Random springs in a harmonic triangular bilayer: the zero-point energy

Atoms of mass 1 on the infinite triangular bilayer (one layer directly above the other) have one displacement x each. A site has 6 in-plane bonds and 1 interlayer bond. A bond costs ½K(x_i − x_j)², with K = 1 (in-plane) and 3 (interlayer). Independently, with probability 3/4, each interlayer bond has its stiffness multiplied by 1/9.
Bound the quantum ground-state energy per atom, e, with ħ = 1.

Bounds and ranges, including those in percent, are rounded outwards (lower ends down, upper ends up). Gaps and other percentages come from the printed bounds.

Let ξ = 1 or 1/9 be the factor on an interlayer bond's stiffness, so that ξ_k = ⟨ξᵏ⟩ = 1/3, 7/27, 61/243, 547/2187. With D the force-constant matrix in mass-weighted coordinates, e = ½ tr √D per atom. This is 1.453540 to 1.453564 if every ξ = 1, and 1.223050 to 1.223063 if every ξ = 1/9. It is jointly concave in the ξ's and, as a trace norm, jointly convex in their square roots. By Jensen's inequality, the uniform crystal with ξ = 1/3 gives e ≤ 1.2894, and that with ξ = 1/4 = ⟨√ξ⟩² gives e ≥ 1.2654. Raising one ξ lowers D^(−1/2), and with it the slope of e in any other, so e is also concave in the probability. Two pure domains thus give e ≥ 1/4 × 1.453540 + 3/4 × 1.223050 ≥ 1.2806.

At most μ₀ = 1 mode per atom can have ω > 0. The moments μ_k = tr Dᵏ per atom are sums over closed walks on the springs. Staying on one has the weight K(1/m_i + 1/m_j), and stepping to another at the same atom ±K/m. Using one interlayer bond j times brings a factor ξ_j:
μ₁ = 6 + 3ξ₁ = 7
μ₂ = 42 + 36ξ₁ + 18ξ₂ = 176/3
μ₃ = 312 + 378ξ₁ + 324ξ₂ + 108ξ₃ = 4942/9
μ₄ = 2394 + 3744ξ₁ + 4320ξ₂ + 216ξ₁² + 2592ξ₃ + 648ξ₄ = 151166/27

Now 2e sums ω over the modes, and μ_k sums ω²ᵏ. By Hölder's inequality, e ≤ ½√(μ₀μ₁) ≤ 1.3229 and e ≥ ½√(μ₁³/μ₂) ≥ 1.2089. Polynomials that are nonnegative for ω ≥ 0 and have no odd power beyond ω, summed over the modes, do better:
(ω − 2)²(ω − 3)²(ω² + 10ω + 31) = ω⁶ − 32ω⁴ + 583ω² − 1500ω + 1116 ≥ 0, so 3000e ≤ 1116μ₀ + 583μ₁ − 32μ₂ + μ₃, or e ≤ 1.2896.
ω(ω − 3)⁴(ω³ + 12ω² + 52.2ω + 86.4) = ω⁸ − 37.8ω⁶ + 567ω⁴ − 5103ω² + 6998.4ω ≥ 0, so 13996.8e ≥ 5103μ₁ − 567μ₂ + 37.8μ₃ − μ₄, or e ≥ 1.2584.

Such polynomials with n double roots need the moments up to μ_2n, and the best roots are Gauss nodes. The moments are exact, from an expansion in the fluctuations of ξ with the listed number of terms.
n | μ_2n/μ_(2n−1) | terms | e ≥ | e ≤ | gap/upper bound | seconds from n − 1 to n
2 | 10.2 | 52 | 1.2633 | 1.2889 | 2.0% | 0.003
3 | 11.5 | 214 | 1.2759 | 1.2837 | 0.61% | 0.005
4 | 12.4 | 772 | 1.2788 | 1.2825 | 0.29% | 0.009
5 | 12.9 | 2590 | 1.28012 | 1.28208 | 0.15% | 0.02
6 | 13.1 | 8434 | 1.28070 | 1.28186 | 0.090% | 0.06
8 | 13.3 | 84358 | 1.28116 | 1.28170 | 0.042% | 0.4
10 | 13.5 | 811794 | 1.281357 | 1.281633 | 0.022% | 9
11 | 13.5 | 2495634 | 1.281409 | 1.281618 | 0.016% | 28
In all, 1.281409 ≤ e ≤ 1.281618.

The random mixture lies 0.05% to 0.08% above two pure domains. At other probabilities, with n = 10:
probability | μ₁ | μ₂ | e ≥ | e ≤ | excess over domains
0.1 | 131/15 | 4096/45 | 1.430632 | 1.430922 | 0.008% to 0.031%
0.25 | 25/3 | 752/9 | 1.396464 | 1.396752 | 0.03% to 0.06%
0.5 | 23/3 | 640/9 | 1.339171 | 1.339455 | 0.06% to 0.09%
0.9 | 6.6 | 51.2 | 1.246359 | 1.246622 | 0.01% to 0.05%